A local average in the hard-core lattice gas on the stacked honeycomb lattice

The infinite stacked honeycomb lattice has sites A and B in each cell (x,y,z). The bonds are A–A(0,0,1), A–B, A–B(−1,0,0), A–B(0,−1,0), B–B(0,0,1) and their translates, where a bare letter means cell 0. Each site holds n = 0 or 1 particles. The Boltzmann weight has a factor (1 − nᵢnⱼ) for each bond and (2/3)^nᵢ for each site. Bound ⟨nᵢ⟩ on site A, averaged over the lattice's symmetries, in any periodic Gibbs state.

Bounds are rounded outwards (lower ones down, upper ones up), and the gaps between them come from the printed numbers.

Averaging over lattice symmetries keeps a state Gibbs. In a Gibbs state any finite set of free sites has Boltzmann probabilities given its boundary (the Dobrushin–Lanford–Ruelle equations), but the boundary's distribution is unknown. So any quantity's average lies between its least and greatest conditional mean, and terms that average to zero by symmetry may be added to it first. The tables give these conditional means, with one boundary state for each distinct row of means, and in each ⟨X⟩ is the wanted average. Boundary states that break an exclusion, or leave the free sites no allowed state, cannot occur and are left out.

Let site 0 = A be free, with the boundary 1 = A(0,0,1), 2 = A(0,0,−1), 3 = B, 4 = B(−1,0,0), 5 = B(0,−1,0). Take X = n₀ and Y = (n₁ + n₂ + n₃ + n₄ + n₅)/5. By symmetry ⟨X⟩ = ⟨Y⟩.
boundary | odds 0:1 | X | Y | X − (2/3)(X − Y) | X − (2/7)(X − Y)
00000 | 3:2 | 2/5 | 0 | 2/15 | 2/7
00001 | 1:0 | 0 | 1/5 | 2/15 | 0.057
00011 | 1:0 | 0 | 2/5 | 0.267 | 0.114
00111 | 1:0 | 0 | 3/5 | 0.400 | 0.171
01111 | 1:0 | 0 | 4/5 | 0.533 | 0.229
11111 | 1:0 | 0 | 1 | 0.667 | 2/7
X − (2/3)(X − Y) is least at 00000 and 00001, so ⟨X⟩ ≥ 2/15. X − (2/7)(X − Y) is greatest at 00000 and 11111, so ⟨X⟩ ≤ 2/7.

Let sites 0 = B(−1,0,0) and 1 = A be free, with the boundary 2 = A(−1,0,0), 3 = A(−1,1,0), 4 = B(−1,0,1), 5 = B(−1,0,−1), 6 = A(0,0,1), 7 = A(0,0,−1), 8 = B, 9 = B(0,−1,0). Take X = (n₀ + n₁)/2, Y = (n₂ + n₃ + n₄ + n₅ + n₆ + n₇ + n₈ + n₉)/8, V = (n₀n₆ + n₀n₇ + n₁n₄ + n₁n₅)/4 and W = (n₂n₄ + n₂n₅ + n₃n₄ + n₃n₅ + n₆n₈ + n₆n₉ + n₇n₈ + n₇n₉)/8. By symmetry ⟨X⟩ = ⟨Y⟩ and ⟨V⟩ = ⟨W⟩.
boundary | odds 00:01:10 | X | Y | V | W | X − (8/15)(X − Y) + (2/5)(V − W) | X − (1/5)(X − Y) + (1/10)(V − W)
00000000 | 3:2:2 | 2/7 | 0 | 0 | 0 | 2/15 | 0.229
00000001 | 3:0:2 | 1/5 | 1/8 | 0 | 0 | 0.160 | 0.185
00000011 | 3:0:2 | 1/5 | 1/4 | 0 | 0 | 0.227 | 0.210
00000100 | 3:0:2 | 1/5 | 1/8 | 1/10 | 0 | 0.200 | 0.195
00000101 | 3:0:2 | 1/5 | 1/4 | 1/10 | 1/8 | 0.217 | 0.208
00000111 | 3:0:2 | 1/5 | 3/8 | 1/10 | 1/4 | 0.233 | 0.220
00001100 | 3:0:2 | 1/5 | 1/4 | 1/5 | 0 | 0.307 | 23/100
00001101 | 3:0:2 | 1/5 | 3/8 | 1/5 | 1/4 | 0.273 | 23/100
00001111 | 3:0:2 | 1/5 | 1/2 | 1/5 | 1/2 | 0.240 | 23/100
00010001 | 1:0:0 | 0 | 1/4 | 0 | 0 | 2/15 | 0.050
00010011 | 1:0:0 | 0 | 3/8 | 0 | 0 | 0.200 | 0.075
00011001 | 1:0:0 | 0 | 3/8 | 0 | 1/8 | 0.150 | 0.063
00011011 | 1:0:0 | 0 | 1/2 | 0 | 1/4 | 0.167 | 0.075
00110011 | 1:0:0 | 0 | 1/2 | 0 | 0 | 0.267 | 0.100
01001111 | 1:0:0 | 0 | 5/8 | 0 | 1/2 | 2/15 | 0.075
01010011 | 1:0:0 | 0 | 1/2 | 0 | 1/8 | 0.217 | 0.088
01011011 | 1:0:0 | 0 | 5/8 | 0 | 3/8 | 0.183 | 0.088
01110011 | 1:0:0 | 0 | 5/8 | 0 | 1/4 | 0.233 | 0.100
11001111 | 1:0:0 | 0 | 3/4 | 0 | 1/2 | 0.200 | 0.100
X − (8/15)(X − Y) + (2/5)(V − W) is least at 00000000, 00010001 and 01001111, so ⟨X⟩ ≥ 2/15. X − (1/5)(X − Y) + (1/10)(V − W) is greatest at 00001100, 00001101 and 00001111, so ⟨X⟩ ≤ 23/100.

Using every such identity gives a linear program for the boundary states' probabilities. Each row below adds one set of free sites, which replaces any that it contains. Gaps are relative to |⟨nᵢ⟩|, which is 0.189 at the last row's midpoint.
region added | unknowns | ⟨nᵢ⟩ ≥ | ⟨nᵢ⟩ ≤ | gap | time
each single site | 12 | 0.133 | 0.286 | 81% | 0.01 s
A, A(0,0,1) | 22 | 0.133 | 0.225 | 49% | 0.02 s
B(−1,0,0), A | 56 | 0.133 | 0.209 | 40% | 0.04 s
B(−1,0,0), A, A(0,0,1) | 252 | 0.158 | 0.209 | 27% | 0.1 s
A, A(0,0,1), A(0,0,2) | 335 | 0.160 | 0.209 | 26% | 0.2 s
B(−1,0,0), A, B(−1,0,1), A(0,0,1) | 197 | 0.160 | 0.209 | 26% | 0.3 s
A, B(0,−1,1), B(−1,0,1), A(0,0,1), A(0,0,2) | 1,594 | 0.169 | 0.209 | 21% | 6 s

In row 5, the range is [0.000, 0.401] from one region and its own symmetries alone, [0.138, 0.225] with identities between single sites and [0.155, 0.211] with those between pairs. With the weight (2/3)^(nᵢ) changed to w^(nᵢ), row 5 gives [0.124, 0.142] at w = 1/3, [0.146, 0.179] at w = 1/2, [0.169, 0.229] at w = 4/5 and [0.173, 0.239] at w = 7/8.